Sturmian bounds for LiHeH₄⁸⁺ as a piece of the face-centred cubic lattice

Nuclei 1–6, of charges 1, 1, 3, 1, 2, 1, are fixed at (0,0,0), (1,0,1), (1,1,0), (2,0,0), (2,1,1) and (3,2,1), in units of 0.5/√2. An electron in ℝ³, at distances r₁, …, r₆ from them, has H = −½Δ − 1/r₁ − 1/r₂ − 3/r₃ − 1/r₄ − 2/r₅ − 1/r₆ in atomic units. We enclose its ground energy E.

Bounds are rounded outwards (lower ones down, upper ones up), and the ratios Mv/v up for E's lower bound and down for its upper one. Gaps and percentages of −E come from the printed bounds.

The point group is C₁, and no two sites are equivalent. The table gives the distances Rᵢⱼ, the potential of the other charges Zⱼ, and ⟨H⟩ (rounded up) in each nucleus's own 1s orbital. Distances, overlaps and matrices are shown rounded, but used unrounded.
site | to 1 | to 2 | to 3 | to 4 | to 5 | to 6 | Σ Zⱼ/Rᵢⱼ | 1s energy
1 | 0 | 0.5 | 0.5 | 0.707 | 0.866 | 1.32 | 12.5 | −7.09
2 | 0.5 | 0 | 0.5 | 0.5 | 0.5 | 1 | 15.0 | −7.50
3 | 0.5 | 0.5 | 0 | 0.5 | 0.5 | 0.866 | 11.2 | −14.3
4 | 0.707 | 0.5 | 0.5 | 0 | 0.5 | 0.866 | 14.6 | −7.47
5 | 0.866 | 0.5 | 0.5 | 0.5 | 0 | 0.5 | 13.2 | −11.8
6 | 1.32 | 1 | 0.866 | 0.866 | 0.5 | 0 | 10.4 | −6.74
Site 3 gives E ≤ −14.3, and merging all 9 units of charge gives E ≥ −40.5.

In the inner product of −½Δ + k²/2, k/rᵢ = Σₙ Pᵢₙ/n, where Pᵢₙ projects on the n² Sturmians of shell n about site i (hydrogen orbitals, all with exponent k). So H ≥ −k²/2 exactly when K = Σ ZᵢPᵢₙ/n is at most k (Birman–Schwinger). Past shell N, replacing 1/n by 1/(N+1) raises K and gives a lower bound on E, while replacing it by 0 gives an upper bound. As Σₙ Pᵢₙ = 1, either leaves a finite matrix.

For N = 1, K ≤ 4.5 + ½Σ ZᵢPᵢ₁, and that sum's nonzero eigenvalues are those of Mᵢⱼ = S(Rᵢⱼ)Zⱼ, with the overlap S(R) = (1+kR)e^(−kR). For a positive v, the top one lies between the least and greatest (Mv)ᵢ/vᵢ (Collatz–Wielandt). At k = 6.3, S(0.5) = 0.178, S(0.707) = 0.063, S(0.866) = 0.028, S(1) = 0.013 and S(1.32) = 0.0022. Here are M and a v:
M | 1 | 2 | 3 | 4 | 5 | 6 | v | Mv/v
1 | 1 | 0.178 | 0.534 | 0.063 | 0.055 | 0.002 | 1 | 3.196
2 | 0.178 | 1 | 0.534 | 0.178 | 0.356 | 0.013 | 2 | 2.430
3 | 0.178 | 0.178 | 3 | 0.178 | 0.356 | 0.028 | 3 | 3.543
4 | 0.063 | 0.178 | 0.534 | 1 | 0.356 | 0.028 | 2 | 2.380
5 | 0.028 | 0.178 | 0.534 | 0.178 | 2 | 0.178 | 2 | 3.259
6 | 0.002 | 0.013 | 0.083 | 0.028 | 0.356 | 1 | 1 | 2.044
So K ≤ 4.5 + 3.543/2 ≤ 6.3, and E ≥ −19.845.
For the upper bound, K ≥ Σ ZᵢPᵢ₁. At k = 4.2, S(0.5) = 0.380, S(0.707) = 0.204, S(0.866) = 0.122, S(1) = 0.078 and S(1.32) = 0.025. Here are M and a v:
M | 1 | 2 | 3 | 4 | 5 | 6 | v | Mv/v
1 | 1 | 0.380 | 1.139 | 0.204 | 0.244 | 0.025 | 4 | 4.385
2 | 0.380 | 1 | 1.139 | 0.380 | 0.759 | 0.078 | 5 | 4.447
3 | 0.380 | 0.380 | 3 | 0.380 | 0.759 | 0.122 | 8 | 4.264
4 | 0.204 | 0.380 | 1.139 | 1 | 0.759 | 0.122 | 5 | 4.324
5 | 0.122 | 0.380 | 1.139 | 0.380 | 2 | 0.380 | 6 | 4.359
6 | 0.025 | 0.078 | 0.366 | 0.122 | 0.759 | 1 | 2 | 5.293
So K reaches 4.264 ≥ 4.2, and E ≤ −8.82.

More shells, with k tuned, give these bounds in interval arithmetic.
N | functions | tail 9/(N+1) | lower | upper | gap/(−E) | time
1 | 6 | 9/2 | −19.2 | −9.1 | 64% | 0.1 s
2 | 30 | 3 | −16.4 | −13.5 | 18% | 60 ms
3 | 84 | 9/4 | −16.00 | −15.20 | 5.1% | 60 ms
4 | 180 | 9/5 | −15.90 | −15.60 | 1.9% | 0.1 s
6 | 546 | 9/7 | −15.840 | −15.755 | 0.54% | 0.7 s
8 | 1224 | 1 | −15.824 | −15.783 | 0.26% | 3.6 s
9 | 1710 | 9/10 | −15.821 | −15.790 | 0.20% | 6.8 s
From N = 6 to 9 the gap falls like N^−2.5. The upper bound passes site 3's −14.3 by N = 3. An uncertified Ritz calculation in 312 Gaussians gives −15.809.

A cut only misprices the weight beyond it. Here, uncertified, are the N = 9 trial state's weights ⟨Pᵢₙ⟩ in percent, the Gaussians' ⟨1/rᵢ⟩ = −∂E/∂Zᵢ, and the same derivative of the N = 2 lower bound.
site | n=1 | 2 | 3 | 4 | 5 | n>5 | ⟨1/rᵢ⟩ | at N=2
1 | 10.8 | 37.4 | 36.3 | 9.7 | 2.8 | 3.0 | 1.78 | 1.95
2 | 24.3 | 49.6 | 20.5 | 2.2 | 1.1 | 2.3 | 2.25 | 2.34
3 | 65.4 | 29.1 | 4.4 | 0.5 | 0.2 | 0.4 | 3.25 | 3.68
4 | 22.6 | 49.7 | 22.1 | 2.1 | 1.2 | 2.3 | 2.21 | 2.29
5 | 35.3 | 42.4 | 16.6 | 2.5 | 1.2 | 2.0 | 2.50 | 2.60
6 | 3.1 | 18.0 | 36.6 | 26.0 | 7.8 | 8.5 | 1.32 | 1.59
So ⟨−½Δ⟩ ≈ −15.81 + 1.78 + 2.25 + 3×3.25 + 2.21 + 2×2.50 + 1.32 ≈ 6.5. Cutting only some sites from 6 shells to 2 drops the lower bound from −15.84 to −16.05 for {6} (1.3% of −E), −15.92 for {1} (0.51%), −15.92 for {5} (0.51%), −15.88 for {2} (0.25%), −15.88 for {4} (0.25%) and −15.87 for {3} (0.19%).